An off-centre donor in a parabolic well and a perpendicular magnetic field

The confinement has ω_z = 4, and B = 3 lies along z. In effective atomic units and without spin, H = ½(p + A)² + 8(z − 0.5)² − 1/r, with A = (−1.5y, 1.5x, 0). Enclose E, the lowest level with L_z = m = 0, in the 3D continuum.

Bounds, including intermediate ones, are rounded outwards (lower ones down, upper ones up), and each ε up to which W ≥ 0 is proved is rounded down. Gaps and percentages come from the printed numbers.

In this sector H = H₀ − 1/r with H₀ = ½p² + 1.125ρ² + 8z² − 8z + 2, where ρ² = x² + y². Its transverse frequency is 1.5. Its spectrum in the sector starts at E₀ = 1.5 + 0.5·4 = 3.5.

Dropping the harmonic terms leaves the Coulomb level n = 1, so E ≥ −1/2. By the diamagnetic inequality, 0.21(p + A)² − 1/r ≥ −0.5/0.42. The rest of H is at least 2.393, so E ≥ 1.202. Giving 0.225p² to the attraction puts its level n = 1 at −0.5/0.45. Then H₀ − 0.225p² starts at 3.5·√0.55 ≥ 2.595. Together, E ≥ 1.483. From above, the trial function e^(−λr) with nℓ = 1s has ⟨H⟩ = 0.5λ² − λ + 2 + 10.25/λ², and λ = 2.4 gives E ≤ 4.260.

To prove E ≥ ε, show that H − ε has no negative eigenvalue. For a share t of the kinetic energy, write H − ε = [t(p² + λ²)/2 − 1/r] + W. The bracket is diagonal in the Sturmians, which are Coulomb functions with the common exponent λ and ⟨1/r⟩ = 1. Its entries are tλn − 1, with n = radial nodes + ℓ + 1, so only the first few are negative. If W ≥ 0, then W ≥ WP(PWP)⁻¹PW for any projector P (Aronszajn), and with P on a few Sturmians that leaves a finite matrix. For one function φ, with w = ⟨s, Wφ⟩ on each Sturmian s, the determinant changes sign, so that one negative eigenvalue is lifted, if ⟨φ, Wφ⟩ + Σw²/(tλn − 1) < 0. Sturmians left out of a table have w = 0.

Take t = 0.196, λ = 3.5 and ε = 1.93. Then H₀ − 0.098p² starts at 3.5·√0.804 ≥ 3.1383. That is at least ε + tλ²/2 = 3.1305, so W ≥ 0. For the single Sturmian φ with nℓ = 1s,
  Wφ = [2.814/r − 6.055 + 1.125ρ² + 8z² − 8z]φ.
The table has each operator's element between s and φ at λ = 1. By scaling, w is their sum with the weights −6.055/3.5 = −1.73, 1.125/3.5³ ≈ 0.026239, 8/3.5³ ≈ 0.18659 and −8/3.5² ≈ −0.65306, plus 2.814 for s = φ.
s (nℓ) | overlap | ρ² | z² | z | w | tλn − 1 | w²/(tλn − 1)
1s | 1 | 2 | 1 | 0 | 1.323 | −0.314 | −5.574
2s | −√2/2 | −3√2 | −3√2/2 | 0 | 0.7162 | 0.372 | 1.379
2p | 0 | 0 | 0 | √2 | −0.9236 | 0.372 | 2.293
3s | 0 | 2√3 | √3 | 0 | 0.4141 | 1.058 | 0.1621
3p | 0 | 0 | 0 | −√2/2 | 0.4618 | 1.058 | 0.2016
3d | 0 | −√6 | √6 | 0 | 0.3928 | 1.058 | 0.1458
4s | 0 | −1 | −1/2 | 0 | −0.1195 | 1.744 | 0.0082
4d | 0 | 1 | −1 | 0 | −0.1604 | 1.744 | 0.01475
The last column and ⟨φ, Wφ⟩ = 1.323 add up to −0.047 < 0. That lifts the bracket's only negative entry, so E ≥ 1.93.

A mixture φ = Σ c·s does better, at t = 0.23, λ = 3 and ε = 2.02. Then H₀ − 0.115p² starts at 3.5·√0.77 ≥ 3.0712. That covers ε + tλ²/2 = 3.055. With ⟨X⟩ for ⟨s, Xφ⟩ at λ = 3,
  w = ⟨s, Wφ⟩ = 2.31·n·c − 4.52⟨1⟩ + 1.125⟨ρ²⟩ + 8⟨z²⟩ − 8⟨z⟩.
s (nℓ) | c | ⟨1⟩ | ⟨ρ²⟩ | ⟨z²⟩ | ⟨z⟩ | w | tλn − 1 | w²/(tλn − 1)
1s | 15 | 5.2357 | 1.2682 | 0.63412 | 0.47140 | 13.713 | −0.31 | −606.60
2s | −1 | −4.20220 | −2.87554 | −1.43777 | −1.00000 | 7.6368 | 0.38 | 153.48
2p | 3 | 2.00000 | 0.666667 | 1.00000 | 2.69036 | −7.9529 | 0.38 | 166.44
3s | 0 | 0.408248 | 2.65028 | 1.32514 | 0.816497 | 5.2054 | 1.07 | 25.324
3p | 0 | −1.00000 | −1.00000 | −1.50000 | −1.62296 | 4.3787 | 1.07 | 17.919
3d | 0 | 0 | −1.68158 | 1.68158 | 1.15470 | 2.3233 | 1.07 | 5.0446
4s | 0 | 0 | −1.0270 | −0.51348 | −0.23570 | −3.3776 | 1.76 | 6.4819
4p | 0 | 0 | 0.63246 | 0.94868 | 0.17568 | 6.8955 | 1.76 | 27.016
4d | 0 | 0 | 0.86983 | −0.86983 | −0.47140 | −2.2089 | 1.76 | 2.7723
4f | 0 | 0 | −0.84327 | 0.84327 | 0 | 5.7975 | 1.76 | 19.097
5s | 0 | 0 | 0.11712 | 0.058561 | 0 | 0.60025 | 2.45 | 0.147
5p | 0 | 0 | −0.14907 | −0.22361 | 0 | −1.9566 | 2.45 | 1.56
5d | 0 | 0 | −0.097991 | 0.097991 | 0 | 0.67369 | 2.45 | 0.185
5f | 0 | 0 | 0.29814 | −0.29814 | 0 | −2.0497 | 2.45 | 1.71
Here Σ cw = 174.2 and the last column sums to −179.4. Their total is negative, so E ≥ 2.02.

Now P takes all Sturmians with n ≤ N. The upper bound is Rayleigh–Ritz's in the same shells, with its own λ, and both are checked in interval arithmetic.
N | functions | λ | t | lower | upper | gap/binding | seconds, given λ
1 | 1 | 3.5 | 0.196 | 1.93 | 4.3 | 1.7 | 0.04
2 | 3 | 3 | 0.23 | 2.029 | 2.40 | 0.26 | 0.01
3 | 6 | 4.5 | 0.1201 | 2.065 | 2.23 | 0.12 | 0.03
5 | 15 | 4.5 | 0.1189 | 2.0811 | 2.097 | 0.011 | 0.04
7 | 28 | 4.5 | 0.1188 | 2.08257 | 2.0840 | 0.0010 | 0.04
10 | 55 | 4.5 | 0.1188 | 2.08267 | 2.082834 | 1.2e-4 | 0.06
14 | 105 | 4.5 | 0.1187 | 2.082763 | 2.0827907 | 2.0e-5 | 0.2
20 | 210 | 8 | 0.041 | 2.0827904068 | 2.0827904091 | 1.6e-9 | 0.1
The binding energy obeys 1.4172095909 ≤ E₀ − E ≤ 1.4172095932, and relative gaps use its lower end. The earlier lower bounds fall short of the best upper one by 182% (free atom), 62% (diamagnetic inequality), 42% (shared kinetic energy), 11% (one-function projection) and 4.4% (mixture). For a host like InP (mass 0.08, permittivity 12.5) the energy unit is 13.9 meV, so this level lies about 19.7 meV below E₀ at 28.9 T.

Keeping only the lowest angular momenta, at N = 14 and the same λ, with t searched afresh:
max ℓ | its weight in ψ at N = 20 (uncertified) | lower | upper
0 | 0.7342 | 1.91 | 4.0
1 | 0.2532 | 2.077 | 2.20
2 | 0.0016 | 2.0790 | 2.168
3 | 0.0099 | 2.0823 | 2.098
4 | 7.0e-4 | 2.08266 | 2.0869

At N = 14 and λ = 4.5, a small t leaves more Sturmians with tλn < 1, and a large t makes W ≥ 0 fail sooner:
t | 1/(tλ) | W ≥ 0 is proved up to ε = | lower
0.01 | 22.2 | 3.381 | none found
0.03 | 7.41 | 3.143 | 2.08256
0.07 | 3.17 | 2.666 | 2.082732
0.1187 | 1.87 | 2.083 | 2.082763
0.23 | 0.966 | 0.742 | 0.74

The best Ritz function's moments (uncertified), with the first trial's in brackets, are ⟨1/r⟩ ≈ 1.58 (2.40), ⟨ρ²⟩ ≈ 0.495 (0.347), ⟨z²⟩ ≈ 0.302 (0.174) and ⟨z⟩ ≈ 0.422 (0).

Other levels, bounded the same way:
sector | level | lower | upper | level − E ≥ | ≤
m = −1 | 1 | 2.5772 | 2.5773 | 0.4944 | 0.4946
m = −2 | 1 | 2.7630 | 2.7631 | 0.6802 | 0.6804
m = −3 | 1 | 2.8685 | 2.8687 | 0.7857 | 0.7860

The sector's lowest level of H + gz is concave in g, and its slope is the mean ⟨z⟩. So the chords between lower bounds at ±g and E ≤ 2.0827904091 enclose that mean.
g | lower at g | lower at −g | mean ≥ | ≤
2 | 2.8077250970 | 1.1126920584 | 0.36 | 0.49
0.2 | 2.1660096178 | 1.9971162555 | 0.416 | 0.429
0.02 | 2.0912224907 | 2.0743337732 | 0.4216 | 0.4229